The Neumann gap of a polyomino of 16 squares

· · · · A ·
· · · B C D
· · · E · ·
· · F G H I
J K L · M N
O · · · P ·

With ∂ψ/∂n = 0 on the boundary of these 16 unit squares, the continuum −∇² has λ₁ = 0. Bound λ₂. Where does the comparison with a graph lose?

Bounds are rounded outwards (lower ones down, upper ones up). Widths come from the printed bounds.

Let m be the mean of ψ on a square. Over adjacent pairs, Σ(m − m′)² ≤ ∫|∇ψ|², and the variance within the squares is at most ∫|∇ψ|²/π². Adding the variances between and within them gives 1/λ₂ ≤ 1/a + 1/π², where a is the gap of the squares' graph Laplacian.

Dropping MN leaves a tree. Join every pair of squares by its path. By Cauchy–Schwarz, 16/a is at most the largest total length of the paths through one link.

link | smaller side | sizes | each side's summed distances to it | total length
FG | FJKLO | 5, 11 | 10, 25 | 5×11 + 11×10 + 5×25 = 290
EG | ABCDE | 5, 11 | 9, 26 | 5×11 + 11×9 + 5×26 = 284
GH | HIMNP | 5, 11 | 6, 29 | 5×11 + 11×6 + 5×29 = 266
FL | JKLO | 4, 12 | 6, 36 | 4×12 + 12×6 + 4×36 = 264
BE | ABCD | 4, 12 | 5, 37 | 4×12 + 12×5 + 4×37 = 256
KL | JKO | 3, 13 | 3, 48 | 3×13 + 13×3 + 3×48 = 222
BC | ACD | 3, 13 | 2, 49 | 3×13 + 13×2 + 3×49 = 212
JK | JO | 2, 14 | 1, 61 | 2×14 + 14×1 + 2×61 = 164
HI | IN | 2, 14 | 1, 43 | 2×14 + 14×1 + 2×43 = 128
HM | MP | 2, 14 | 1, 43 | 2×14 + 14×1 + 2×43 = 128
JO | O | 1, 15 | 0, 75 | 15 + 75 = 90
AC | A | 1, 15 | 0, 63 | 15 + 63 = 78
CD | D | 1, 15 | 0, 63 | 15 + 63 = 78
IN | N | 1, 15 | 0, 57 | 15 + 57 = 72
MP | P | 1, 15 | 0, 57 | 15 + 57 = 72

So a ≥ 8/145 and λ₂ ≥ 0.0548. The full Laplacian has the diagonal (1, 2, 3, 1, 2, 2, 3, 3, 2, 2, 2, 2, 3, 2, 1, 1). With 0.0839 taken off it, the pivots are 0.916, 1.92, 1.30, 0.148, 0.104, 1.92, −7.26, 3.05, 1.59, 1.92, 1.39, 0.712, 2.52, 0.708, 0.0018, 0.050. Only G's is negative, so a > 0.0839 and λ₂ ≥ 0.0831. From above, try a bilinear ψ with these corner values:

  ·   ·   ·   · −13 −13   ·
  ·   ·   ·  −9 −11 −13 −14
  ·   ·   ·  −7  −8 −13 −14
  ·   ·   5   0  −2  −2  −2
 17  15   9   5  −1  −2  −2
 17  16  11   9  −2  −2  −2
 18  18   ·   ·  −2  −2   ·

Summed from A to P, ∫|∇ψ|² = (16 + 52 + 96 + 6 + 268 + 244 + 166 + 4 + 0 + 16 + 196 + 112 + 4 + 0 + 16 + 0)/6 = 598/3, ∫ψ² = (5632 + 2782 + 4602 + 6564 + 784 + 934 + 88 + 112 + 144 + 9514 + 5950 + 2656 + 112 + 144 + 10720 + 144)/36 = 25441/18 and ∫ψ = 1/4. Without its mean, ψ gives λ₂ ≤ 0.142. On triangles of diameter h, Crouzeix–Raviart elements with Liu's correction, and conforming linear ones, give these lower and upper bounds:

h | edges | lower | upper | width/upper | time
1 | 112 | 0.101 | 0.142 | 29% | 7 ms
1/2 | 416 | 0.110 | 0.126 | 13% | 10 ms
1/4 | 1600 | 0.1141 | 0.1204 | 5.2% | 30 ms
1/8 | 6272 | 0.1158 | 0.1184 | 2.2% | 0.2 s (also bounding λ₃ to λ₆)

Test each step on an accurate normalized trial state, of energy 0.1171 (uncertified). Its Σ(m − m′)² is 0.0854, which is 73% of that energy. Its means carry 99.2% of the norm, and their Rayleigh quotient on the graph is 0.0861, against a ≈ 0.0840. The largest jumps in m are 0.12 at EG, 0.12 at BE, 0.12 at FG and 0.11 at KL.